A particle in a polyomino of 17 squares

· · A · ·
B C D E F
G H I J K
L M N · O
· P Q · ·

A to Q are unit squares. Bound the lowest eigenvalue λ of the continuum −∇² in the lettered region, with ψ = 0 on its walls. How much does λ rise when one square is removed?

Bounds, including those on each rise, are rounded outwards (lower ones down, upper ones up). Gaps and rises come from the printed bounds.

Enlarging the region lowers λ, so the enclosing 5×5 box gives λ ≥ π²(1/25 + 1/25) ≥ 0.7895. Rounding it into a disc of the same area 17 also lowers it (Faber–Krahn), so λ ≥ 2.4048²π/17 ≥ 1.068. Along a wall-to-wall chord of length ℓ, the kinetic energy is at least π²/ℓ² per unit probability. Summed over the axis-parallel chords through a point, 1/ℓ² is 1/25 + 1/25 = 2/25 in D and I; 1/25 + 1/16 = 41/400 in C and H; 1/25 + 1/9 = 34/225 in B, F, G, K and N; 1/16 + 1/9 = 25/144 in M; 1/9 + 1/9 = 2/9 in L; 1/25 + 1/4 = 29/100 in E, J and Q; and no less in A, O and P. So λ ≥ 2π²/25 ≥ 0.7895.

The inscribed 3×3 rectangle BCDGHILMN gives λ ≤ 2π²/9 ≤ 2.194. A better trial state mixes the normalized ground states of three rectangles, each extended by zero: u₁ on BCDGHILMN (3×3, level 2.194), u₂ on BCDEFGHIJK (5×2, level 2.863) and u₃ on CDHIMNPQ (2×4, level 3.085). Where they overlap, (∫uᵢuⱼ, ∫∇uᵢ·∇uⱼ) is (0.593, 0.886) for u₁u₂; (0.722, 1.24) for u₁u₃; (0.442, 0.448) for u₂u₃. These are rounded to the safe side, and ψ = 10u₁ + 5u₂ + 4u₃ has ∫ψ² ≥ 275.74 and ∫|∇ψ|² ≤ 546.055, so λ ≤ 1.981.

Hersch's method gives each shared edge its own number p, and adds p∫ψ² over that edge to the energy on one side and −p∫ψ² on the other, which changes nothing in total. Each square then separates into intervals with these Robin coefficients at their ends (∞ at walls), and λ is at least the lowest square's level. The table gives each interval's two coefficients and its ground state, with rounded constants and coordinates measured within the square, and adds up the exact levels, each rounded down.

square | x ends: ground state | y ends: ground state | level ≥
A | (∞, ∞): sin(πx) | (−2.89, ∞): sinh(2.87(1−y)) | 9.869 − 8.246 = 1.623
B | (∞, −0.75): sin(0.845x) | (−0.69, ∞): sin(0.935(1−y)) | 0.713 + 0.874 = 1.587
C | (0.75, −0.19): cos(0.592x − 0.90) | (−0.55, ∞): sin(1.11(1−y)) | 0.350 + 1.234 = 1.584
D | (0.19, 0.77): cos(0.909x − 0.21) | (−0.38, 2.89): sin(0.866(1−y) + 0.29) | 0.826 + 0.750 = 1.576
E | (−0.77, 1.28): sinh(0.639(1−x) + 0.55) | (−0.23, ∞): sin(1.41(1−y)) | −0.409 + 1.985 = 1.576
F | (−1.28, ∞): sinh(0.943(1−x)) | (0, ∞): cos(πy/2) | −0.889 + 2.467 = 1.578
G | (∞, −0.76): sin(0.828x) | (0.3, 0.69): cos(0.941y − 0.31) | 0.686 + 0.885 = 1.571
H | (0.76, 0.15): cos(0.881x − 0.71) | (0.32, 0.55): cos(0.895y − 0.34) | 0.775 + 0.800 = 1.575
I | (−0.15, 1.13): cos(0.778x + 0.19) | (0.7, 0.38): cos(0.986y − 0.62) | 0.604 + 0.971 = 1.575
J | (−1.13, 0.94): cosh(1.15(1−x) + 1.1) | (∞, 0.23): sin(1.70y) | −1.330 + 2.906 = 1.576
K | (−0.94, ∞): sin(0.422(1−x)) | (2.89, 0): cos(1.18(1−y)) | 0.177 + 1.398 = 1.575
L | (∞, −1.08): sinh(0.494x) | (∞, −0.3): sin(1.35y) | −0.244 + 1.829 = 1.585
M | (1.08, 0.24): cos(1.03x − 0.81) | (1.52, −0.32): sin(0.710y + 0.44) | 1.070 + 0.504 = 1.574
N | (−0.24, ∞): sin(1.40(1−x)) | (0.96, −0.7): sinh(0.616y + 0.76) | 1.963 − 0.380 = 1.583
O | (∞, ∞): sin(πx) | (∞, −2.89): sinh(2.87y) | 9.869 − 8.246 = 1.623
P | (∞, 0.46): sin(1.82x) | (∞, −1.52): sinh(1.32y) | 3.307 − 1.732 = 1.575
Q | (−0.46, ∞): sin(1.21(1−x)) | (∞, −0.96): sin(0.345y) | 1.455 + 0.119 = 1.574

Hence λ ≥ 1.571, set by G. Subdividing tightens this. Each row below uses the optimal p on its grid for the lower bound, and Rayleigh–Ritz with piecewise biquadratic functions for the upper one. Graded parts grow as 1:3:5:… from both ends.

parts per side | numbers p | functions | lower | upper | gap/upper | time
1 | 23 | 47 | 1.577 | 1.702 | 7.3% | 7 ms
2 equal | 114 | 229 | 1.620 | 1.689 | 4.1% | 20 ms
4 equal | 500 | 1001 | 1.651 | 1.683 | 1.9% | 50 ms
8 equal | 2088 | 4177 | 1.666 | 1.681 | 0.89% | 0.2 s
8 graded | 2088 | 4177 | 1.6722 | 1.6794 | 0.43% | 0.3 s
16 graded | 8528 | 17057 | 1.6771 | 1.6792 | 0.13% | 0.9 s

The certificate's 1.571 closes 82% of the gap between Faber–Krahn's 1.068 and the upper bound 1.6792.

Removing a square can only raise λ. The same method encloses the new level, here for seven of the squares, favouring the well-occupied ones, beside the (uncertified) probability that each held before. Rises are measured from [1.6771, 1.6792].

removed | probability | lower | upper | rise
D, which cuts off A | 8.6% | 2.282 | 2.288 | 35% to 37%
E | 2.4% | 1.855 | 1.859 | 10% to 11%
H | 26% | 3.210 | 3.219 | 91% to 92%
I | 18% | 3.128 | 3.138 | 86% to 88%
J | 2.8% | 1.907 | 1.911 | 13% to 14%
M | 14% | 2.492 | 2.500 | 48% to 50%
N | 6.9% | 2.345 | 2.352 | 39% to 41%